Raising a lower bound a few operators at a time: 6 electrons in 5 orbitals of the molecule CSN=C=O with its N–C4 bond stretched to 2.75 Å

The molecule C₂H₃NOS (SMILES CSN=C=O, with its heavy atoms numbered from the left), with its N–C4 bond stretched from 1.19 to 2.75 Å. Bond lengths in Å: C4–O 1.16. We keep 6 electrons in 5 atom-centred combinations of RHF/6-31G orbitals, and freeze the other 40. They are 1 = s(N), 2 = sp(C4), 3 = p(C4), 4 = p(O), 5 = p(N).

Let a_p and b_p remove an up and a down electron from orbital p, and E_pq = a_p†a_q + b_p†b_q. Then H = Σ h_pq E_pq + ½ Σ (pq|rs) (E_pq E_rs − δ_qr E_ps) is defined by these rounded integrals, with h_pq = h_qp and (pq|rs) = (qp|rs) = (rs|pq). Any others are set to zero. That can drop small repulsion integrals, apart from their mean field, which we add to h. With that and the rounding, this H is only a model of the active space. Energies are in millihartree.
h11 = −2334, h22 = −2431, h33 = −2196, h44 = −2128, h55 = −1829, h12 = −21, h13 = −7, h14 = 1, h15 = 68, h23 = −21, h24 = 2, h25 = 16, h34 = −159, h35 = −4, h45 = 2
(11|11) = 737, (11|22) = 240, (11|33) = 206, (11|44) = 142, (11|55) = 660, (22|22) = 653, (22|33) = 579, (22|44) = 314, (22|55) = 218, (33|33) = 642, (33|44) = 377, (33|55) = 188, (44|44) = 836, (44|55) = 133, (55|55) = 707
(15|15) = 121, (23|23) = 100, (24|24) = 2, (34|34) = 5
(11|14) = 2, (11|23) = 10, (11|25) = 6, (11|34) = −3, (22|12) = −5, (22|13) = −2, (22|15) = −23, (22|25) = 2, (22|34) = −10, (33|12) = −7, (33|13) = −3, (33|15) = −16, (33|23) = 3, (33|25) = 2, (33|34) = −3, (44|12) = −4, (44|13) = −2, (44|15) = −8, (44|34) = −16, (55|15) = −7, (55|23) = 4, (55|25) = 8, (55|34) = −2
(13|23) = −3, (15|23) = 3, (23|24) = −6

E₀ is the lowest energy of this finite-basis H for N↑ = 3 up and N↓ = 3 down electrons. Write u_p = a_p†a_p and d_p = b_p†b_p for the occupations. ⟨H⟩ is linear in the moments, the expectation values of normal-ordered products, which make up the reduced density matrices (RDMs). As H is real, we can take the state to be real, so that a product and its adjoint have the same moment. We also average every state over exchanging up and down, so that ⟨d1⟩ = ⟨u1⟩ and so on. Minimizing ⟨H⟩ over all values of the moments that meet a chosen set of necessary conditions is a semidefinite program, and gives a lower bound (the variational 2-RDM method, or bootstrap).

The N-representability conditions that we impose are:
- Sum rules: ⟨(N↑ − 3)X⟩ = ⟨(N↓ − 3)X⟩ = 0, where X is 1, a_p†a_q or b_p†b_q.
- Box bounds: a product of occupations has a moment between 0 and 1, and any other moment is within ±0.5.
- ⟨A†A⟩ ≥ 0 for each single operator A that is a product of one or two creators or annihilators.
- The square O†O has ⟨O†O⟩ ≥ 0 for every real combination O of the operators in a chosen basis, so that their moment matrix ⟨A†B⟩ is positive semidefinite. It has a block for each way of changing N↑ and N↓, up to exchanging them: a†a (with b†b and 1), a†b, aa, ba, a†a†, a†b†, a and a†. Complete blocks give the P (pair), Q (hole pair) and G (particle–hole) conditions.

This H is small enough to diagonalize, so we do that first. To make a trial state, we take the main kets of the exact lowest state, and optimize and round their amplitudes. This trial state, which we don't normalize, gives an upper bound. In its kets, pq creates the singlet pair a_p†b_q† + a_q†b_p†, and pp creates a_p†b_p†.
ψ = 200|11 22 44⟩ + 145|11 22 34⟩ + 48|11 22 33⟩ − 28|22 44 55⟩ − 25|11 33 44⟩ − 20|22 34 55⟩ − 12|11 25 44⟩ − 11|11 25 34⟩ − 7|22 33 55⟩ − 4|11 25 33⟩ + 4|13 22 44⟩ − 3|14 22 33⟩ + 3|33 44 55⟩ − |12 34 55⟩
Its energy is U ≈ −9094.588, and its correlation energy, counted from the determinant of its most occupied natural orbitals, is 44. The orbitals hold 1.96, 1.98, 0.57, 1.45 and 0.05 electrons, each rounded separately. By the gap we mean U minus the lower bound, and by a gain or loss a rise or fall of the lower bound. We also solve with complete blocks beforehand, and use that bound and E₀ to judge our progress and decide when to stop.

We start with the operators that come nearest to annihilating ψ, those whose ⟨A†A⟩ in ψ is under 0.1 times its average over all states with this number and spin:
Block a†a: a1†a2, a1†a3, a1†a4, a1†a5, a2†a1, a2†a3, a2†a4, a2†a5, a3†a5, a4†a5, u5, b1†b2, b1†b3, b1†b4, b1†b5, b2†b1, b2†b3, b2†b4, b2†b5, b3†b5, b4†b5, d5
Block a†b: a1†b1, a1†b2, a1†b3, a1†b4, a1†b5, a2†b1, a2†b2, a2†b3, a2†b4, a2†b5, a3†b5, a4†b5, a5†b5
Block aa: a5a1, a5a2, a4a3, a5a3, a5a4
Block ba: b5a1, b5a2, b3a3, b5a3, b5a4, b1a5, b2a5, b3a5, b4a5, b5a5
Block a†a†: all but a1†a3†, a3†a5† and a4†a5†
Block a†b†: all but a1†b1†, a3†b3†, a3†b4†, a3†b5†, a4†b3†, a4†b4†, a4†b5†, a5†b3†, a5†b4† and a5†b5†
Block a: a5
Block a†: a1†, a2†
The bound is then −9927.

At each step we look for single operators or small groups that would rule out the current minimizer, and shortlist them, mainly by cheap estimates that use ψ. We try each candidate by solving again, and keep the one that raises the bound most per operator. Those that we show or work through are picked afterwards: the winner, and a sample that favours large gains and violations. Choices are made before rounding, and ties or very near ties are broken arbitrarily. Gains, losses and computed bounds follow from the rounded gaps, so a very small gain or loss shows as zero. Moments, matrix entries, weights and other diagnostics are each rounded from unrounded values, so they can disagree in the last digits, or show as zero when small. Numbers are computed in floating point unless they are called proved. Proved bounds are rounded outwards, and the windows between them come from the printed numbers, as do percentages. By the minimizer we mean the optimal moments, taken near their analytic centre if they aren't unique.

In tables, O combines the new operators, and perhaps some already in the basis, so that its square has a negative average at the minimizer.

Steps 1 to 6, showing only what we keep:
step | gap | add | O | ⟨O†O⟩ | in ψ | gain
1 | 832 | a5†b1, a5†b3, a5†b4 | a5†b3 − a5†b4 − 0.7 a5†b1 | −2.2 | 0.60 | 413
2 | 419 | a3†b3† | a2†b2† + a3†b3† | −1.0 | 0.36 | 111
3 | 308 | a3†b4† | a3†b3† + a3†b4† | −1.1 | 0.04 | 37
4 | 270.6 | a4†b4† | a3†b3† + a4†b4† | −1.0 | 0.72 | 48.9
5 | 221.7 | b1a1 | b1a1 + b5a5 | −1.0 | 0.73 | 107.3
6 | 114.4 | a4†a5† | a4†a5† − 0.9 a1†a4† | −1.1 | 0.27 | 26.0

The dual solution is a certificate: it writes ⟨H⟩ as the bound plus nonnegative terms, such as weighted squares. A term's slack is its value in ψ, so the slacks add up to the gap and show where the bound, or ψ, falls short. In a tight certificate, an operator's square can therefore have a large weight only if the operator nearly annihilates ψ. A certificate's split into squares isn't unique, so squares that we quote in different places can come from different splits. If a square averages to −v at the minimizer, forcing it up to zero should raise the bound by about kv²/2, where k is its stiffness. A new operator often gains more than that, since it allows other squares too. One extra solve gives the stiffness of every square: 1/k = gᵀ(∇²Φ)⁻¹g, where g is the gradient of that average with respect to the independent moments, and Φ = −μ Σ log det is the interior-point solver's barrier, summed over the blocks and scalar inequalities, at the central path's point with μ = gap/200.

Step 7. The gap is 88.4. We try 31 candidates, and show 9.
Terms with most slack, taking at most one from each block: the square of b5a5 + 0.37 b1a1 + 0.05 b5a1 + 0.05 b1a5 + … with weight 313 has 16; the square of a5†b3 + 0.95 a2†b1 − 0.57 a5†b4 − 0.31 a5†b1 + … with weight 164 has 14.
(a) The minimizer has ⟨a3†b4†b3a4⟩ = −0.5 (0.25 in ψ; coefficient 10 in ⟨H⟩, counting every term with this moment), ⟨u3⟩ = 0.49, ⟨u4⟩ = 0.82 and ⟨u3d4⟩ = 0.44. For O = a3†b4† + a4†b3†,
⟨O†O⟩ = 2[1 − ⟨u3⟩ − ⟨u4⟩ + ⟨u3d4⟩] + 2⟨a3†b4†b3a4⟩ = 0.26 − 1.00 = −0.74, against 1.0 in ψ.
Adding a4†b3† would give the enlarged matrix the lowest eigenvalue −0.46, whose eigenvector's square has stiffness 300, which suggests a gain of 32. It gains 6.1.
(b) The minimizer has ⟨a1†a2†a5a3⟩ = 0.5 (0.00 in ψ; coefficient −12 in ⟨H⟩), ⟨u1u2⟩ = 0.49 (0.97 in ψ) and ⟨u3u5⟩ = 0.18. For O = a5a3 − 0.7 a2a1,
⟨O†O⟩ = ⟨u3u5⟩ + 0.49⟨u1u2⟩ − 1.4⟨a1†a2†a5a3⟩ = 0.18 + 0.24 − 0.70 = −0.28, against 0.48 in ψ.
Adding a2a1 would give eigenvalue −0.33 and stiffness 250, so we expect 14. It gains 12.2.
(c) The minimizer has ⟨u1⟩ = 0.73, ⟨u2⟩ = 0.68 and ⟨u5⟩ = 0.28. For O = a1†a2† − 0.7 a3†a5†,
⟨O†O⟩ = [1 − ⟨u1⟩ − ⟨u2⟩ + ⟨u1u2⟩] + 0.49[1 − ⟨u3⟩ − ⟨u5⟩ + ⟨u3u5⟩] − 1.4⟨a1†a2†a5a3⟩ = 0.08 + 0.20 − 0.70 = −0.42, against 0.34 in ψ.
Adding a3†a5† would give eigenvalue −0.47 and stiffness 130, so we expect 14. It gains 18.7.
Gains from other candidates: a3†a2 → 10.8; u3 → 1.9; b3†b1 → 6.2; b5†b2 → 5.4; a3†b1 → 6.6; a3†b5† → 8.1.
We keep a3†a5†, which puts a pair into p(C4) and p(N). The operator a3†a5† + 1.7 a4†a5† puts an electron into the bonding combination of p(C4) and p(O), φ3 + 1.7φ4 (where φ_p is orbital p), which already holds 0.98 up electrons. So its square averages to only 0.071 in ψ, against 0.70 for a3†a5† alone. The new certificate has a3†a5† in the square of a2†a3† + 0.45 a1†a5† + 0.42 a4†a5† + 0.35 a3†a5† − 0.13 a1†a2† + …, with weight 128, and its cross terms with a3†a5† supply all of the coefficient −12 of ⟨a1†a2†a5a3⟩ in ⟨H⟩.

Step 8. The gap is 69.7. We try 30 candidates, and show 11.
(a) The minimizer has ⟨u3d5⟩ = 0.37 (0.01 in ψ), ⟨a1†b3†b4a5⟩ = 0.18 (0.00 in ψ; coefficient 0 in ⟨H⟩), ⟨u1⟩ = 0.64 (0.98 in ψ), ⟨u5⟩ = 0.37 and ⟨u1d4⟩ = 0.56. For O = a3†b5 + 0.8 a4†b1,
⟨O†O⟩ = [⟨u5⟩ − ⟨u3d5⟩] + 0.64[⟨u1⟩ − ⟨u1d4⟩] − 1.6⟨a1†b3†b4a5⟩ = 0.00 + 0.05 − 0.29 = −0.24, against 0.19 in ψ.
Adding a4†b1 would give eigenvalue −0.18 and stiffness 210, so we expect 3.4. It gains 2.4.
(b) The minimizer has ⟨a1†b2†b3a5⟩ = −0.5 (0.00 in ψ; coefficient 12 in ⟨H⟩), ⟨u2d5⟩ = 0.36 (0.02 in ψ) and ⟨u1d3⟩ = 0.44. For O = a2†b5 − 0.8 a3†b1,
⟨O†O⟩ = [⟨u5⟩ − ⟨u2d5⟩] + 0.64[⟨u1⟩ − ⟨u1d3⟩] + 1.6⟨a1†b2†b3a5⟩ = 0.01 + 0.13 − 0.80 = −0.66, against 0.45 in ψ.
Adding a3†b1 would give eigenvalue −0.46 and stiffness 330, so we expect 35. It gains 7.5.
(c) The minimizer has ⟨a3†b4†b3a4⟩ = −0.5 (0.25 in ψ; coefficient 10 in ⟨H⟩), ⟨u3d4⟩ = 0.45, ⟨u4d4⟩ = 0.65 and ⟨d4a3†a4⟩ = 0.26. For O = b4a3 + b3a4 − 0.6 b4a4,
⟨O†O⟩ = 2⟨u3d4⟩ + 0.36⟨u4d4⟩ + 2⟨a3†b4†b3a4⟩ − 2.4⟨d4a3†a4⟩ = 0.90 + 0.23 − 1.00 − 0.62 = −0.49, against 0.36 in ψ.
Adding b4a3, b3a4 and b4a4 would give eigenvalue −0.32 and stiffness 280, so we expect 14. They gain 5.9, though none of them helps alone.
Gains from other candidates: u2, a4†a3 and b4†b3 → 10.4; d2 → 1.3; d3 → 1.5; a5†b2 → 6.6; b2a1 → 2.6; b1a2 → 2.6; a1†a3† → 0.9; a4†b3† → 5.7.
We keep a3†b1, which moves an electron from s(N) to p(C4) and flips its spin.

Step 9. The gap is 62.2. We try 30 candidates, and show 13.
(a) The minimizer has ⟨a3†b4†b3a4⟩ = −0.5 (0.25 in ψ; coefficient 10 in ⟨H⟩), ⟨u3⟩ = 0.45, ⟨u4⟩ = 0.78 and ⟨u3d4⟩ = 0.41. For O = a3†b4† + a4†b3†,
⟨O†O⟩ = 2[1 − ⟨u3⟩ − ⟨u4⟩ + ⟨u3d4⟩] + 2⟨a3†b4†b3a4⟩ = 0.36 − 1.00 = −0.64, against 1.0 in ψ.
Adding a4†b3† would give eigenvalue −0.46 and stiffness 350, so we expect 37. It gains 6.5.
(b) The minimizer has ⟨u3d3⟩ = 0.09, ⟨u4d4⟩ = 0.57, ⟨a3†a4⟩ = 0.33, ⟨d3a3†a4⟩ = 0.15 and ⟨d4a3†a4⟩ = 0.29. For O = a4†b4 − 0.8 a3†b3 + 0.6 a3†b4,
⟨O†O⟩ = [⟨u4⟩ − ⟨u4d4⟩] + 0.64[⟨u3⟩ − ⟨u3d3⟩] + 0.36[⟨u4⟩ − ⟨u3d4⟩] + 1.6⟨a3†b4†b3a4⟩ − 1.2⟨d4a3†a4⟩ − 0.96[⟨a3†a4⟩ − ⟨d3a3†a4⟩] = 0.21 + 0.23 + 0.13 − 0.80 − 0.35 − 0.17 = −0.75, against 0.24 in ψ.
Adding a3†b3, a3†b4 and a4†b4 would give eigenvalue −0.39 and stiffness 73, so we expect 5.6. They gain 6.2, and separately they gain 0.1, 0.1 and 0.1.
Gains from other candidates: the constant → 0.3; u2 → 0.4; u2, a4†a3 and b4†b3 → 9.1; a4†a3, d2 and b4†b3 → 9.1; d2 → 0.4; b3†b4 → 1.1; d4 → 0.3; a4†b3 → 0.2; b4a3, b3a4 and b4a4 → 6.8; a1†b1† → 3.5; a4†b5† → 2.2.
We keep a4†b3†, which puts a pair into p(C4) and p(O). The operator a4†b3† + 0.6 a3†b3† puts an electron into the bonding combination of p(O) and p(C4), φ4 + 0.6φ3, which already holds 0.98 up electrons. So its square averages to only 0.0076 in ψ, against 0.25 for a4†b3† alone. The new certificate has a4†b3† in the square of a4†b3† + 0.81 a3†b3† + 0.7 a4†b4† − 0.05 a2†b2† + …, with weight 121, and its cross terms with a4†b3† supply −364 of the coefficient −636 of ⟨a3†a4⟩ in ⟨H⟩.

Step 10. The gap is 55.7. We try 31 candidates, and show 12.
(a) The minimizer has ⟨a2†b4†b3a5⟩ = −0.33 (−0.03 in ψ; coefficient 0 in ⟨H⟩), ⟨u2d4⟩ = 0.50 (0.71 in ψ), ⟨u2⟩ = 0.70, ⟨u3⟩ = 0.49, ⟨u4⟩ = 0.80, ⟨u5⟩ = 0.32 and ⟨u3d5⟩ = 0.31. For O = a4†b2† + 0.5 a3†b5†,
⟨O†O⟩ = [1 − ⟨u2⟩ − ⟨u4⟩ + ⟨u2d4⟩] + 0.25[1 − ⟨u3⟩ − ⟨u5⟩ + ⟨u3d5⟩] + ⟨a2†b4†b3a5⟩ = 0.000 + 0.125 − 0.330 = −0.205, against 0.15 in ψ.
Adding a3†b5† would give eigenvalue −0.18 and stiffness 67, so we expect 1.1. It gains 1.7.
(b) The minimizer has ⟨u2d5⟩ = 0.31 (0.02 in ψ), ⟨u1⟩ = 0.70 (0.98 in ψ), ⟨u1u5⟩ = 0.01, ⟨u1d2⟩ = 0.68, ⟨u1d3⟩ = 0.41 and ⟨u2u3⟩ = 0.19. For O = u1 + 0.9 u5 − 0.9 d2 − 0.7 d3,
⟨O†O⟩ = ⟨u1⟩ + 0.81⟨u5⟩ + 0.81⟨u2⟩ + 0.49⟨u3⟩ + 1.8⟨u1u5⟩ − 1.8⟨u1d2⟩ − 1.4⟨u1d3⟩ − 1.62⟨u2d5⟩ − 1.26⟨u3d5⟩ + 1.26⟨u2u3⟩ = 1.77 (diagonal) − 2.43 (cross terms) = −0.66, against 0.11 in ψ.
Adding u1, d2 and d3 would give eigenvalue −0.30 and stiffness 590, so we expect 27. They gain 12.9, and separately they gain 0.3, 0.7 and 1.9.
(c) For O = a2†b4† + 0.5 a5†b3†,
⟨O†O⟩ = [1 − ⟨u2⟩ − ⟨u4⟩ + ⟨u2d4⟩] + 0.25[1 − ⟨u3⟩ − ⟨u5⟩ + ⟨u3d5⟩] + ⟨a2†b4†b3a5⟩ = 0.000 + 0.125 − 0.330 = −0.205, against 0.15 in ψ.
Adding a5†b3† would give eigenvalue −0.18 and stiffness 67, so we expect 1.1. It gains 1.7.
Gains from other candidates: u1 → 0.3; u1 and d2 → 8.0; u2, u3 and d1 → 12.9; a4†a3 → 0.5; a3†b2 → 2.4; a4†b1 → 1.8; a4†b2 → 2.2; b4a3 and b3a4 → 0.0; a1†b1† → 3.2.
We keep u1, d2 and d3. To see why u1 and d2 go together, note that u1|11 22 34⟩ = d2|11 22 34⟩. So this ket of ψ is annihilated by u1 − d2. Its square averages to 0.031 in ψ, against 1.0 for u1 alone. The new certificate has d2 in the square of u1 − 0.9 d2 + 0.85 u5 + 0.38 b1†b5 + …, with weight 84, and its cross terms with d2 supply −58 of the coefficient −92 of ⟨u2a1†a5⟩ in ⟨H⟩.

Step 11. The gap is 42.8. We try 30 candidates, and show 12.
(a) The minimizer has ⟨u3u5⟩ = 0.062 (0.01 in ψ), ⟨u1d3⟩ = 0.313 (0.28 in ψ), ⟨u1⟩ = 0.943 (0.98 in ψ), ⟨u3⟩ = 0.318, ⟨u4⟩ = 0.711, ⟨u5⟩ = 0.067, ⟨u1d4⟩ = 0.700, ⟨u1d5⟩ = 0.010, ⟨u3u4⟩ = 0.028 and ⟨u4u5⟩ = 0.020. For O = u1 − d3 − 0.9 d4 + 0.8 d5,
⟨O†O⟩ = ⟨u1⟩ + ⟨u3⟩ + 0.81⟨u4⟩ + 0.64⟨u5⟩ − 2⟨u1d3⟩ − 1.8⟨u1d4⟩ + 1.6⟨u1d5⟩ + 1.8⟨u3u4⟩ − 1.6⟨u3u5⟩ − 1.44⟨u4u5⟩ = 1.880 (diagonal) − 1.948 (cross terms) = −0.068, against 0.017 in ψ.
Adding d4 would give eigenvalue −0.028 and stiffness 5600, so we expect 2.2. It gains 11.3.
(b) The minimizer has ⟨u5a1†a2⟩ = 0.0124 (0.000 in ψ; coefficient 0 in ⟨H⟩), ⟨u1a2†a5⟩ = −0.096 (−0.066 in ψ; coefficient 24 in ⟨H⟩), ⟨u1u2⟩ = 0.92, ⟨u1u5⟩ = 0.0108, ⟨u2u5⟩ = 0.042 and ⟨u2a1†a5⟩ = −0.019. For O = a5a1 − 0.3 a5a2 + 0.1 a2a1,
⟨O†O⟩ = ⟨u1u5⟩ + 0.09⟨u2u5⟩ + 0.01⟨u1u2⟩ − 0.6⟨u5a1†a2⟩ + 0.2⟨u1a2†a5⟩ + 0.06⟨u2a1†a5⟩ = 0.0108 + 0.0038 + 0.0092 − 0.0074 − 0.0192 − 0.0011 = −0.0039, against 0.0025 in ψ.
Adding a2a1 would give eigenvalue −0.0042 and stiffness 11000, so we expect 0.1. It gains 0.5.
Gains from other candidates: a3†a2 → 1.0; u3 → 2.1; a4†a2 → 0.7; b4†b2 → 0.7; b5†b1 → 1.2; a3†b2 → 0.7; a4†b1 → 0.3; a4†b2 → 0.8; b2a2, b3a4 and b4a4 → 12.7; a1†a3† → 0.6.
We keep d4, which counts the down electrons in p(O). The new certificate has d4 in the square of u1 + 0.55 u5 − 0.55 d3 − 0.48 d4 + …, with weight 461.

Step 12. The gap is 31.5. We try 35 candidates, and show 13.
Terms with most slack: the square of a5†b3 − 0.64 a5†b4 + 0.3 a2†b1 − 0.07 a5†b1 + … with weight 301 has 11; the square of a2†b2† + 0.97 a4†b4† + 0.67 a3†b3† + 0.34 a3†b4† + … with weight 206 has 8; the square of u1 + 0.57 u5 − 0.57 d2 − 0.55 d3 + … with weight 438 has 4.5.
(a) The minimizer has ⟨u3d4⟩ = 0.31 (0.26 in ψ) and ⟨u3a1†a5⟩ = 0.04 (0.00 in ψ; coefficient −64 in ⟨H⟩). For A = b4†b3, B = u4, C = d3 and D = b1†b5,
⟨A†A⟩ = ⟨u3⟩ − ⟨u3u4⟩ = 0.290
⟨A†B⟩ = ⟨d4a3†a4⟩ = 0.363, ⟨B†B⟩ = ⟨u4⟩ = 0.710
⟨A†C⟩ = 0, ⟨B†C⟩ = ⟨u3d4⟩ = 0.311, ⟨C†C⟩ = ⟨u3⟩ = 0.311
⟨A†D⟩ = −⟨a1†a3†a5a4⟩ = 0, ⟨B†D⟩ = ⟨d4a1†a5⟩ = −0.012, ⟨C†D⟩ = ⟨u3a1†a5⟩ = 0.037, ⟨D†D⟩ = ⟨u5⟩ − ⟨u1u5⟩ = 0.02
So O = A − 0.9B + 0.9C − 0.8D has ⟨O†O⟩ = −0.10, against 0.076 in ψ.
Adding u4 and b4†b3 would give eigenvalue −0.056 and stiffness 6.0, so we expect less than 0.1. They gain 11.8, and separately they gain 0.9 and 0.8.
(b) The minimizer has ⟨a2†b2†b4a3⟩ = 0.09 (0.04 in ψ; coefficient −24 in ⟨H⟩) and ⟨a2†b3†b4a5⟩ = −0.051 (−0.026 in ψ; coefficient 0 in ⟨H⟩). For A = a3†b5, B = a2†b3 and C = a4†b2,
⟨A†A⟩ = ⟨u5⟩ − ⟨u3d5⟩ = 0.017
⟨A†B⟩ = −⟨a2†b5†b3a3⟩ = 0.004, ⟨B†B⟩ = ⟨u3⟩ − ⟨u2d3⟩ = 0.042
⟨A†C⟩ = −⟨a2†b3†b4a5⟩ = 0.051, ⟨B†C⟩ = −⟨a2†b2†b4a3⟩ = −0.094, ⟨C†C⟩ = ⟨u2⟩ − ⟨u2d4⟩ = 0.289
So O = A − 0.9B − 0.5C has ⟨O†O⟩ = −0.020, against 0.034 in ψ.
Adding a4†b2 would give eigenvalue −0.030 and stiffness 1200, so we expect 0.5. It gains 1.3.
Gains from other candidates: a3†a2 → 1.6; b3†b2 → 1.6; b4†b3 → 0.8; b5†b1 → 1.2; b5†b2 → 3.9; a4†b1 → 0.1; b2a2, b3a4 and b4a4 → 10.3; b3a4 → 0.1; a3†b5† → 2.2; a5†b3† → 2.2; a5†b4† → 1.6.
We keep u4 and b4†b3. The new certificate has u4 in the square of b4†b3 + 0.69 d3 − 0.43 u4 − 0.31 u1 + …, with weight 427.

Step 13. The gap is 19.74. We try 30 candidates, and show 6.
The off-diagonal moments that lower the minimizer's energy most, relative to ψ, are ⟨a2†b2†b3a3⟩ = −0.11 (−0.06 in ψ; coefficient 200 in ⟨H⟩), ⟨a2†a5⟩ = −0.13 (−0.07 in ψ; coefficient 64 in ⟨H⟩), ⟨a1†b1†b5a5⟩ = −0.144 (−0.135 in ψ; coefficient 242 in ⟨H⟩) and ⟨d1a2†a5⟩ = −0.13 (−0.07 in ψ; coefficient 24 in ⟨H⟩).
add | lowest eigenvector of the enlarged matrix | eigenvalue −v | eigenvector's square in ψ | k | kv²/2 | gain
a3†a2 | 0.5 b2†b3 + 0.4 b1†b5 − 0.4 b2†b4 + 0.3 a3†a2 + … | −0.045 | 0.028 | 100 | 0.10 | 2.69
b3†b2 | 0.5 a2†a3 + 0.4 a1†a5 − 0.4 a2†a4 + 0.3 b3†b2 + … | −0.045 | 0.028 | 100 | 0.10 | 2.72
b3†b4 | 0.6 d3 + 0.4 b4†b3 − 0.3 b3†b4 + 0.2 a2†a5 + … | −0.0089 | 0.0060 | 510 | 0.02 | 3.57
b2a2, b3a4 | 0.7 b3a3 + 0.4 b5a2 + 0.4 b2a5 − 0.3 b3a4 + … | −0.030 | 0.018 | 380 | 0.17 | 0.87
a1†a3† | 0.6 a1†a3† − 0.5 a4†a5† + 0.4 a2†a3† + 0.3 a3†a4† + … | −0.0078 | 0.012 | 5900 | 0.18 | 0.27
a5†b3†, a5†b4† | 0.7 a1†b2† + 0.5 a5†b4† + 0.4 a5†b3† − 0.3 a2†b3† + … | −0.047 | 0.013 | 1.6 | <0.01 | 3.76
We keep b3†b4, which moves an electron from p(O) to p(C4). The operator b3†b4 − 1.7 d3 takes an electron from the antibonding combination of p(O) and p(C4), φ4 − 1.7φ3, which holds only 0.03 down electrons. So its square averages to only 0.10 in ψ, against 0.72 for b3†b4 alone. The new certificate has b3†b4 in the square of d3 + 0.95 b4†b3 − 0.41 u4 − 0.28 b3†b4 + …, with weight 369, and its cross terms with b3†b4 supply −204 of the coefficient −636 of ⟨a3†a4⟩ in ⟨H⟩.

Step 14. The gap is 16.17. We try 30 candidates, and show 14.
Slack in each block or other part of the certificate, leaving out any that rounds to zero: a†a 6.3, a†b 5.3, ba 0.1, a†a† 0.5, a†b† 4.0.
Terms with most slack: the square of a2†b1 + 0.49 a5†b3 + 0.34 a1†b5 − 0.29 a5†b4 + … with weight 172 has 4.0; the square of u1 − 0.8 d3 − 0.74 d4 + 0.61 u5 + … with weight 536 has 3.8; the square of a2†b2† + 0.22 a3†b3† + 0.14 a4†b4† + 0.05 a2†b3† + … with weight 435 has 3.2.
(a) The minimizer has ⟨u1u5⟩ = 0.0237 (0.005 in ψ), ⟨u1⟩ = 0.98, ⟨u5⟩ = 0.0438 and ⟨a1†b1†b5a5⟩ = −0.146. For O = a1†a5 + 0.15 b5†b1,
⟨O†O⟩ = [⟨u5⟩ − ⟨u1u5⟩] + 0.0225[⟨u1⟩ − ⟨u1u5⟩] + 0.3⟨a1†b1†b5a5⟩ = 0.0201 + 0.0215 − 0.0438 = −0.0022, against 0.00026 in ψ.
Adding b5†b1 would give eigenvalue −0.021 and stiffness 1300, so we expect 0.29. It gains 1.92.
(b) The minimizer has ⟨u2⟩ = 0.965 (0.988 in ψ), ⟨d2a2†a5⟩ = −0.125 (−0.07 in ψ; coefficient 8 in ⟨H⟩), ⟨a1†b2†b3a5⟩ = −0.091 (0.00 in ψ; coefficient 12 in ⟨H⟩), ⟨u3⟩ = 0.287, ⟨u1d3⟩ = 0.276, ⟨u2d2⟩ = 0.958, ⟨u2d5⟩ = 0.03 and ⟨a1†b2†b3a2⟩ = −0.001. For O = a2†b2 + 0.6 a1†b3 − 0.2 a5†b2,
⟨O†O⟩ = [⟨u2⟩ − ⟨u2d2⟩] + 0.36[⟨u3⟩ − ⟨u1d3⟩] + 0.04[⟨u2⟩ − ⟨u2d5⟩] − 1.2⟨a1†b2†b3a2⟩ + 0.4⟨d2a2†a5⟩ + 0.24⟨a1†b2†b3a5⟩ = 0.007 + 0.004 + 0.037 + 0.001 − 0.050 − 0.022 = −0.023, against 0.019 in ψ.
Adding a5†b2 would give eigenvalue −0.023 and stiffness 770, so we expect 0.20. It gains 1.83.
(c) The minimizer has ⟨a2†a5⟩ = −0.13 (−0.07 in ψ; coefficient 64 in ⟨H⟩) and ⟨a1†b2†b3a5⟩ = −0.09 (0.00 in ψ; coefficient 12 in ⟨H⟩). For A = a3†b2†, B = a2†b1† and C = a3†b5†,
⟨A†A⟩ = 1 − ⟨u2⟩ − ⟨u3⟩ + ⟨u2d3⟩ = 0.003
⟨A†B⟩ = ⟨a1†b2†b3a2⟩ = −0.001, ⟨B†B⟩ = 1 − ⟨u1⟩ − ⟨u2⟩ + ⟨u1d2⟩ = 0.015
⟨A†C⟩ = −⟨a2†a5⟩ + ⟨d3a2†a5⟩ = 0.093, ⟨B†C⟩ = ⟨a1†b2†b3a5⟩ = −0.09, ⟨C†C⟩ = 1 − ⟨u3⟩ − ⟨u5⟩ + ⟨u3d5⟩ = 0.70
So O = A − 0.6B − 0.2C has ⟨O†O⟩ = −0.021, against 0.013 in ψ.
Adding a3†b5† would give eigenvalue −0.023 and stiffness 98, so we expect 0.03. It gains 3.22.
Gains from other candidates: the constant → 0.60; a3†a2 → 2.44; u3 → 0.61; a4†a2 → 1.63; a5†a1 → 1.85; a5†a2 → 2.70; b3†b2 → 2.44; a4†b1 → 0.07; b2a2, b4a3 and b4a4 → 0.85; a1†a3† → 0.23; a5†b3† and a5†b4† → 3.50.
We keep a3†b5†, which puts a pair into p(C4) and p(N).

Step 15. The gap is 12.95. We try 30 candidates, and show 7.
Off the diagonal, the energy is lowered most by ⟨a2†b2†b3a3⟩ = −0.10 (−0.06 in ψ; coefficient 200 in ⟨H⟩), ⟨a2†a5⟩ = −0.12 (−0.07 in ψ; coefficient 64 in ⟨H⟩) and ⟨a1†b1†b5a5⟩ = −0.144 (−0.135 in ψ; coefficient 242 in ⟨H⟩).
add | eigenvector | −v | in ψ | k | kv²/2 | gain
a5†a1 | 0.7 b1†b5 + 0.3 b2†b3 − 0.3 a3†a5 + 0.2 a5†a1 + … | −0.018 | 0.011 | 4800 | 0.78 | 1.74
a5†a2 | 0.6 u5 − 0.4 d4 + 0.3 u1 + 0.1 a5†a2 + … | −0.0080 | 0.0089 | 1200 | 0.04 | 3.60
b5†b1 | 0.7 a1†a5 + 0.3 a2†a3 − 0.3 b3†b5 + 0.2 b5†b1 + … | −0.019 | 0.010 | 5100 | 0.92 | 1.77
a4†b1 | 0.6 a4†b1 − 0.6 a2†b5 + 0.4 a3†b1 − 0.3 a1†b3 + … | −0.037 | 0.012 | 1.1 | <0.01 | 0.14
a1†a3† | 0.6 a1†a3† − 0.4 a2†a4† + 0.3 a2†a5† + 0.3 a2†a3† + … | −0.0079 | 0.0064 | 5500 | 0.17 | 0.21
a4†b5† | 0.6 a4†b5† + 0.5 a2†b1† + 0.4 a3†b5† + 0.4 a2†b3† + … | −0.047 | 0.013 | 0.83 | <0.01 | 0.28
a5†b3† | 0.5 a2†b3† − 0.5 a3†b2† − 0.3 a2†b4† − 0.2 a5†b3† + … | −0.015 | 0.026 | 1800 | 0.20 | 0.27
We keep a5†a2, which moves an electron from sp(C4) to p(N). The new certificate has a5†a2 in the square of u1 + 0.88 u5 − 0.81 d3 + 0.07 a5†a2 + …, with weight 469, and its cross terms with a5†a2 supply 61 of the coefficient 64 of ⟨a2†a5⟩ in ⟨H⟩.

Step 16. The gap is 9.35. We try 31 candidates, and show 10.
(a) The minimizer has ⟨u1u5⟩ = 0.0194 (0.005 in ψ), ⟨a1†b5†b3a5⟩ = 0.009 (0.000 in ψ; coefficient 0 in ⟨H⟩), ⟨u1⟩ = 0.98, ⟨u5⟩ = 0.0391, ⟨u3u5⟩ = 0.023 and ⟨a1†b1†b5a5⟩ = −0.145. For O = b1†b5 − 0.4 a3†a5 + 0.15 a5†a1,
⟨O†O⟩ = [⟨u5⟩ − ⟨u1u5⟩] + 0.16[⟨u5⟩ − ⟨u3u5⟩] + 0.0225[⟨u1⟩ − ⟨u1u5⟩] − 0.8⟨a1†b5†b3a5⟩ + 0.3⟨a1†b1†b5a5⟩ = 0.0197 + 0.0026 + 0.0216 − 0.0072 − 0.0435 = −0.0068, against 0.0029 in ψ.
Adding a5†a1 would give eigenvalue −0.020 and stiffness 4700, so we expect 0.94. It gains 1.96.
(b) The minimizer has ⟨a1†a3†a5a4⟩ = 0.024 (0.000 in ψ; coefficient 0 in ⟨H⟩) and ⟨u5⟩ = 0.039 (0.023 in ψ). For A = a1†a3†, B = a2†a5†, C = a4†a5† and D = a3†a5†,
⟨A†A⟩ = 1 − ⟨u1⟩ − ⟨u3⟩ + ⟨u1u3⟩ = 0.010
⟨A†B⟩ = ⟨a1†a3†a5a2⟩ = −0.0071, ⟨B†B⟩ = 1 − ⟨u2⟩ − ⟨u5⟩ + ⟨u2u5⟩ = 0.004
⟨A†C⟩ = ⟨a1†a3†a5a4⟩ = 0.0241, ⟨B†C⟩ = −⟨a2†a4⟩ + ⟨u5a2†a4⟩ = 0.0023, ⟨C†C⟩ = 1 − ⟨u4⟩ − ⟨u5⟩ + ⟨u4u5⟩ = 0.254
⟨A†D⟩ = ⟨a1†a5⟩ − ⟨u3a1†a5⟩ = −0.024, ⟨B†D⟩ = −⟨a2†a3⟩ + ⟨u5a2†a3⟩ = 0.004, ⟨C†D⟩ = −⟨a3†a4⟩ + ⟨u5a3†a4⟩ = −0.416, ⟨D†D⟩ = 1 − ⟨u3⟩ − ⟨u5⟩ + ⟨u3u5⟩ = 0.699
So O = A + B − 0.9C − 0.5D has ⟨O†O⟩ = −0.022, against 0.041 in ψ.
Adding a1†a3† would give eigenvalue −0.010 and stiffness 5100, so we expect 0.26. It gains 0.26.
Gains from other candidates: u2 → 0.38; u3 → 1.83; b5†b1 → 1.85; a3†b2 → 0.56; a4†b1 → 0.14; b2a3, b1a4 and b2a4 → 0.06; a4†b5† → 0.40; a5†b3† → 0.07.
We keep a5†a1, which moves an electron from s(N) to p(N). Note that b1†b5|22 34 55⟩ = a5†a1|11 22 34⟩. These kets have amplitudes −20 and 145 in ψ, so they cancel in b1†b5 + 0.14 a5†a1. Its square averages to 0.00012 in ψ, against 0.019 for b1†b5 alone. The new certificate has a5†a1 in the square of b1†b5 + 0.15 a5†a1 − 0.07 a1†a2 + 0.07 d4 + …, with weight 462, and its cross terms with a5†a1 supply 135 of the coefficient 242 of ⟨a1†b1†b5a5⟩ in ⟨H⟩.

Step 17. The gap is 7.39. We try 31 candidates, and show 6.
Terms with most slack: the square of u1 − 0.91 d3 + 0.89 u5 − 0.77 d4 + … with weight 485 has 2.8; the square of a2†b2† + 0.18 a4†b4† + 0.18 a3†b3† + 0.09 a3†b2† + … with weight 539 has 1.3; the square of a5†b3 − 0.66 a2†b3 − 0.59 a5†b4 + 0.28 a2†b4 + … with weight 24 has 0.9.
Off the diagonal, the energy is lowered most by ⟨a2†b2†b3a3⟩ = −0.090 (−0.058 in ψ; coefficient 200 in ⟨H⟩), ⟨a1†a5⟩ = −0.005 (0.000 in ψ; coefficient 272 in ⟨H⟩), ⟨a1†b2†b3a5⟩ = −0.07 (0.00 in ψ; coefficient 12 in ⟨H⟩) and ⟨a2†a5⟩ = −0.079 (−0.066 in ψ; coefficient 64 in ⟨H⟩).
add | eigenvector | −v | in ψ | k | kv²/2 | gain
u3 | 0.5 d4 − 0.4 u3 − 0.4 u4 + 0.3 d3 + … | −0.0083 | 0.0033 | 12000 | 0.41 | 2.03
b3†b2 | 0.5 a2†a4 − 0.5 a2†a3 − 0.4 b3†b5 − 0.2 b3†b2 + … | −0.018 | 0.012 | 2700 | 0.44 | 0.83
a4†b1 | 0.7 a2†b5 − 0.6 a4†b1 − 0.4 a3†b1 + 0.1 a1†b3 + … | −0.043 | 0.011 | 12 | 0.01 | 0.13
a4†b2 | 0.7 a2†b3 − 0.4 a5†b3 + 0.4 a4†b5 + 0.2 a4†b2 + … | −0.011 | 0.0085 | 6900 | 0.42 | 0.45
b3a2, b2a3, b2a4 | 0.6 b2a3 + 0.6 b3a5 − 0.4 b2a4 + 0.3 b5a3 + … | −0.017 | 0.013 | 150 | 0.02 | 0.05
a4†b5† | 0.6 a2†b1† + 0.6 a4†b5† + 0.4 a3†b5† − 0.2 a4†b2† + … | −0.044 | 0.010 | 10 | 0.01 | 0.45
We keep u3, which counts the up electrons in p(C4). The new certificate has u3 in the square of d4 + 0.98 d3 − 0.93 u1 − 0.28 u3 + …, with weight 597.

Step 18. The gap is 5.36. We try 30 candidates, and show 7.
Slack by part: a†a 3.2, a†b 0.2, a†a† 0.5, a†b† 1.5.
Terms with most slack: the square of d3 + d4 − 0.96 u1 − 0.95 u5 + … with weight 599 has 2.1; the square of a2†b2† + 0.16 a3†b3† + 0.08 a3†b2† + 0.08 a4†b4† + … with weight 603 has 0.8.
Off the diagonal, the energy is lowered most by ⟨a2†b2†b3a3⟩ = −0.080 (−0.058 in ψ; coefficient 200 in ⟨H⟩), ⟨a1†a5⟩ = −0.004 (0.000 in ψ; coefficient 272 in ⟨H⟩) and ⟨a2†b3†b2a3⟩ = −0.006 (0.000 in ψ; coefficient 200 in ⟨H⟩).
add | eigenvector | −v | in ψ | k | kv²/2 | gain
a3†a1 | 0.5 a2†a5 + 0.3 b2†b5 + 0.3 u3 − 0.08 a3†a1 + … | −0.0043 | 0.012 | 3200 | 0.03 | 0.43
a3†a2, b3†b2 | 0.4 a2†a3 + 0.4 b2†b3 + 0.4 b1†b5 + 0.4 b3†b5 + … | −0.028 | 0.016 | 1200 | 0.47 | 1.03
b3†b2 | 0.5 a2†a3 − 0.4 a2†a4 + 0.4 b1†b5 + 0.2 b3†b2 + … | −0.018 | 0.012 | 2600 | 0.42 | 0.72
b4†b2 | 0.6 a2†a3 − 0.3 b4†b5 + 0.3 b1†b5 − 0.3 b4†b2 + … | −0.017 | 0.011 | 110 | 0.02 | 0.65
a3†b2 | 0.6 a2†b3 − 0.5 a2†b4 − 0.4 a3†b5 − 0.2 a3†b2 + … | −0.013 | 0.0074 | 4600 | 0.39 | 0.41
a1†a3† | 0.6 a2†a5† + 0.5 a1†a3† + 0.4 a2†a3† + 0.3 a1†a2† + … | −0.0028 | 0.0065 | 11000 | 0.04 | 0.07
a4†b5† | 0.6 a4†b5† + 0.6 a2†b1† + 0.4 a3†b5† + 0.3 a2†b3† + … | −0.043 | 0.010 | 1.8 | <0.01 | 0.23
We keep b3†b2, which moves an electron from sp(C4) to p(C4). The new certificate has b3†b2 in the square of a2†a3 − 0.86 a2†a4 + 0.53 b1†b5 + 0.19 b3†b2 + …, with weight 53, and its cross terms with b3†b2 supply −11 of the coefficient −12 of ⟨a1†a2†a5a3⟩ in ⟨H⟩.

Step 19. The gap is 4.64. We try 30 candidates, and show 8.
add | eigenvector | −v | in ψ | k | kv²/2 | gain
a3†a2 | 0.6 b1†b5 + 0.5 b2†b3 − 0.3 b2†b4 + 0.1 a3†a2 + … | −0.0066 | 0.0055 | 11000 | 0.24 | 0.31
a4†a3 | 0.6 a4†a3 − 0.5 d4 + 0.3 u3 − 0.3 b1†b5 + … | −0.0023 | 0.0022 | 41000 | 0.11 | 0.44
b3†b1 | 0.4 d3 − 0.4 u5 + 0.4 a2†a3 − 0.05 b3†b1 + … | −0.0016 | 0.0065 | 12000 | 0.02 | 0.69
b4†b2 | 0.6 b4†b2 + 0.5 a3†a5 + 0.4 b3†b2 − 0.3 a2†a4 + … | −0.014 | 0.0076 | 0.60 | <0.01 | 0.24
b5†b2 | 0.7 b4†b3 + 0.3 u1 − 0.3 d4 + 0.06 b5†b2 + … | −0.0018 | 0.0025 | 12000 | 0.02 | 0.26
a3†b2 | 0.5 a5†b3 − 0.5 a2†b3 + 0.4 a2†b4 + 0.1 a3†b2 + … | −0.0060 | 0.010 | 2900 | 0.05 | 0.08
b3a4 | 0.8 b5a5 − 0.5 b3a3 + 0.2 b3a4 + 0.1 b1a1 + … | −0.0044 | 0.0024 | 800 | 0.01 | 0.00
a1†a3† | 0.6 a2†a5† − 0.4 a4†a5† + 0.4 a1†a3† − 0.3 a2†a4† + … | −0.0011 | 0.0091 | 16000 | 0.01 | 0.03
We keep b3†b1, which moves an electron from s(N) to p(C4).

Step 20. The gap is 3.95. We try 29 candidates, and show 6.
Slack by part: a†a 2.81, a†b 0.03, a†a† 0.36, a†b† 0.75.
Terms with most slack: the square of d3 − 0.92 u5 − 0.9 u1 + 0.89 d4 + … with weight 692 has 2.0; the square of a2†b2† + 0.16 a4†b4† + 0.16 a3†b3† + 0.1 a3†b2† + … with weight 518 has 0.40.
Off the diagonal, the energy is lowered most by ⟨a2†b2†b3a3⟩ = −0.075 (−0.058 in ψ; coefficient 200 in ⟨H⟩), ⟨a2†b3†b2a3⟩ = −0.005 (0.000 in ψ; coefficient 200 in ⟨H⟩), ⟨a1†a5⟩ = −0.0025 (−0.0003 in ψ; coefficient 272 in ⟨H⟩) and ⟨a2†a5⟩ = −0.075 (−0.066 in ψ; coefficient 64 in ⟨H⟩).
add | eigenvector | −v | in ψ | k | kv²/2 | gain
a4†a3 | 0.6 a4†a3 − 0.5 d4 + 0.3 u3 + 0.3 u1 + … | −0.0022 | 0.0023 | 35000 | 0.08 | 0.37
a3†b2 | 0.5 a2†b3 − 0.5 a2†b4 − 0.4 a5†b3 − 0.1 a3†b2 + … | −0.0063 | 0.0087 | 2200 | 0.04 | 0.07
a3†b3, a3†b4 | 0.6 a2†b5 − 0.6 a3†b3 + 0.4 a3†b4 − 0.3 a1†b5 + … | −0.024 | 0.0014 | 69 | 0.02 | 0.10
a4†b1 | 0.6 a4†b1 + 0.6 a1†b4 − 0.4 a2†b5 + 0.4 a3†b1 + … | −0.017 | 0.016 | 0.37 | <0.01 | 0.01
a1†a3† | 0.6 a2†a5† + 0.4 a1†a3† − 0.4 a4†a5† − 0.3 a2†a4† + … | −0.0013 | 0.0082 | 12000 | 0.01 | 0.02
a1†b1†, a5†b5† | 0.8 a1†b1† + 0.5 a2†b2† − 0.2 a4†b4† − 0.2 a4†b2† + … | −0.022 | 0.0031 | 1.3 | <0.01 | 0.92
We keep a1†b1† and a5†b5†. Note that a1†b1†|22 34 55⟩ = a5†b5†|11 22 34⟩. These kets have amplitudes −20 and 145 in ψ, so they cancel in a1†b1† + 0.14 a5†b5†. Its square averages to 0.00002 in ψ, against 0.019 for a1†b1† alone. The new certificate has a5†b5† in the square of a1†b1† + 0.14 a5†b5† + 0.06 a2†b2† + 0.05 a1†b2† + …, with weight 352, and its cross terms with a5†b5† supply 99 of the coefficient 242 of ⟨a1†b1†b5a5⟩ in ⟨H⟩.

Step 21. The gap is 3.03. We try 30 candidates, and show 8.
add | eigenvector | −v | in ψ | k | kv²/2 | gain
a3†a4 | 0.6 b1†b5 + 0.4 u4 + 0.4 a3†a4 − 0.3 b3†b4 + … | −0.0069 | 0.0012 | 3100 | 0.07 | 0.12
a4†a2, a5†a3, a5†a4 | 0.7 b2†b3 + 0.5 a5†a3 + 0.3 b1†b3 − 0.3 a5†a4 + … | −0.010 | 0.0091 | 10 | <0.01 | 0.42
a4†a3 | 0.6 a4†a3 − 0.5 d4 + 0.3 u3 − 0.3 b1†b5 + … | −0.0017 | 0.0014 | 55000 | 0.08 | 0.31
b5†b1 | 0.7 a1†a5 + 0.3 a2†a3 + 0.3 d4 + 0.1 b5†b1 + … | −0.0055 | 0.0033 | 12000 | 0.18 | 0.23
a3†b2 | 0.6 a2†b3 − 0.6 a2†b4 − 0.3 a5†b3 − 0.1 a3†b2 + … | −0.0046 | 0.0029 | 10000 | 0.11 | 0.16
a3†b3, a3†b4 | 0.6 a3†b3 − 0.5 a2†b5 − 0.4 a3†b4 − 0.4 a1†b5 + … | −0.015 | 0.0007 | 78 | 0.01 | 0.03
b4a3, b4a4 | 0.8 b5a5 + 0.4 b4a3 − 0.3 b3a3 − 0.2 b4a4 + … | −0.0013 | 0.0016 | 1000 | <0.01 | 0.00
a4†b5† | 0.5 a4†b5† + 0.4 a2†b3† + 0.3 a3†b5† − 0.3 a4†b2† + … | −0.0075 | 0.0065 | 0.52 | <0.01 | 0.08
We keep a4†a3, which moves an electron from p(C4) to p(O). The new certificate has a4†a3 in the square of d4 − 0.98 a4†a3 − 0.67 u3 − 0.34 u5 + …, with weight 216.

Step 22. The gap is 2.721. We try 34 candidates, and show 9.
Terms with most slack: the square of d3 − 0.99 u5 − 0.89 u1 + 0.77 d4 + … with weight 369 has 1.5.
Off the diagonal, the energy is lowered most by ⟨a2†b2†b3a3⟩ = −0.069 (−0.058 in ψ; coefficient 200 in ⟨H⟩), ⟨a2†b3†b2a3⟩ = −0.0023 (0.0000 in ψ; coefficient 200 in ⟨H⟩), ⟨a2†a5⟩ = −0.072 (−0.066 in ψ; coefficient 64 in ⟨H⟩) and ⟨a1†b2†b3a5⟩ = −0.018 (0.000 in ψ; coefficient 12 in ⟨H⟩).
add | eigenvector | −v | in ψ | k | kv²/2 | gain
1 | 0.4 u1 + 0.3 d5 + 0.3 d2 − 0.7 + … | −0.00060 | 0.00041 | 210000 | 0.038 | 0.166
u2 | 0.6 u2 − 0.4 d5 − 0.4 d2 − 0.3 u1 + … | −0.0024 | 0.00070 | 27000 | 0.078 | 0.166
a3†a2 | 0.6 b1†b5 + 0.6 b2†b3 − 0.4 b2†b4 + 0.1 a3†a2 + … | −0.0028 | 0.0016 | 21000 | 0.082 | 0.155
b4†b2 | 0.5 b4†b2 − 0.4 a2†a4 + 0.4 a3†a5 + 0.3 b3†b2 + … | −0.0065 | 0.0038 | 0.59 | <0.001 | 0.064
b5†b2 | 0.6 u1 − 0.4 d3 − 0.4 d4 + 0.04 b5†b2 + … | −0.00043 | 0.0018 | 550000 | 0.051 | 0.196
a3†b2, a4†b2 | 0.5 a2†b4 + 0.5 a1†b5 + 0.5 a4†b2 + 0.3 a3†b2 + … | −0.0074 | 0.00091 | 570 | 0.016 | 0.503
a3†b3, a3†b4 | 0.6 a2†b5 − 0.6 a3†b3 + 0.4 a3†b4 − 0.3 a5†b5 + … | −0.0094 | 0.00079 | 520 | 0.023 | 0.022
b2a2, b4a3 | 0.8 b3a3 + 0.5 b5a5 − 0.3 b4a3 + 0.1 b1a5 + … | −0.0028 | 0.0021 | 4800 | 0.019 | 0.086
a1†a3† | 0.6 a1†a2† + 0.5 a1†a3† + 0.4 a1†a4† + 0.3 a2†a3† + … | −0.0013 | 0.0015 | 6600 | 0.006 | 0.025
We keep a3†b2 and a4†b2. The operator a3†b2 + 1.7 a4†b2 puts an electron into the bonding combination of p(C4) and p(O), φ3 + 1.7φ4, which already holds 0.98 up electrons. So its square averages to only 0.073 in ψ, against 0.71 for a3†b2 alone. The new certificate has a3†b2 in the square of a2†b4 + 0.65 a4†b2 + 0.41 a3†b2 − 0.024 a3†b5 + …, with weight 150, and its cross terms with a3†b2 supply 3.0 of the coefficient 8 of ⟨d3a2†a5⟩ in ⟨H⟩.

With 29 operators added, the bound is −9096.806 and the gap is 2.218. We stop here to keep the program small.

To judge what completing one block would gain, we can add up kv²/2 over the negative eigenvectors that it would have at the last minimizer:
block | lowest eigenvalue | Σ kv²/2 | gain
a†a | −0.014 | 0.001 | 1.129
a†b | −0.018 | <0.001 | 0.238
aa | 0.0023 | 0 | 0.000
ba | −0.0047 | 0.003 | 0.463
a†a† | −0.0030 | 0.023 | 0.023
a†b† | −0.013 | <0.001 | 0.025
Completing every block, which gives all of P, Q and G, would leave a gap of 0.818. Adding the T1 and T2 conditions as well, ⟨O†O + OO†⟩ ≥ 0 for every cubic O, would leave 0.243.

A cheaper search takes the candidate with the highest score per operator at each step, without trying the others. Let −v be the lowest eigenvalue that the candidate's block would have at the minimizer, and s the average in ψ of that eigenvector's square. From the same start, each score picks up to 14 operators, and stops sooner if it finds no candidate that fits. These are its picks, and the gap after each:
By the violation v: u1 → 739; a3†b3† → 627; d3 → 425; a4†b4† → 417; a5†a1 → 377; a3†b4† → 271.9; a4†b3† → 265.3; d2 → 169.4; b3†b4 → 71.2; b1a1 → 49.1; b4†b3 → 45.3; u4 → 41.1; d4 → 17.51; a3†a2 → 15.65.
By the relative violation v/(v + s): a4†b4† → 830; a1†b1† → 815; u3 → 755; a4†b5† → 755; a4†a5† → 754; b4†b2 → 743; a3†b5† → 645; a3†a4 → 430; a4†b3 → 430; a4†b2 → 429; a3†b3† → 318; a3†b4† → 188.7; a1†a3† → 187.7; a3†a5† → 178.2.
By their product v²/(v + s): u3 → 761; u4 → 600; a3†b3† → 491; a3†b4† → 454; a4†b4† → 321; a1†b1† → 315; a5†a1 → 268.0; a4†a3 and b4†b3 → 169.3; a5†b5† → 79.0; d1 → 45.2; a3†a4 → 32.6; d3 → 18.88; b3†b2 → 17.29.
The search above left 42.8 after 14 operators.

The sum-of-squares certificate for the conditions that we chose, rounded to rational numbers and verified in exact arithmetic, proves E₀ ≥ −9096.806. These are some of its main squares:
weight | operator | slack
541 | d3 − 0.76 u5 − 0.71 u1 + 0.57 d4 + … | 0.73
386 | a4†b4† + 0.25 a2†b2† + 0.23 a4†b3† + 0.22 a3†b4† + … | 0.02
285 | a2†b2† + 0.32 a3†b3† + 0.13 a3†b4† + 0.13 a4†b3† + … | 0.04
254 | d4 − 0.63 a4†a3 − 0.53 u3 − 0.5 b4†b3 + … | 0.27
157 | a2†b4 + 0.6 a4†b2 + 0.4 a3†b2 + 0.26 a2†b3 + … | 0.06
63 | a4†a3 − 0.85 b4†b3 − 0.61 u5 + 0.52 u3 + … | 0.12

With the trial state, we have proved −9096.806 ≤ E₀ ≤ −9094.587, a window of 2.219, or 5.0% of ψ's correlation energy. Our earlier diagonalization gave E₀ ≈ −9094.829, so the lower bound is off by 1.977 and the upper by 0.242.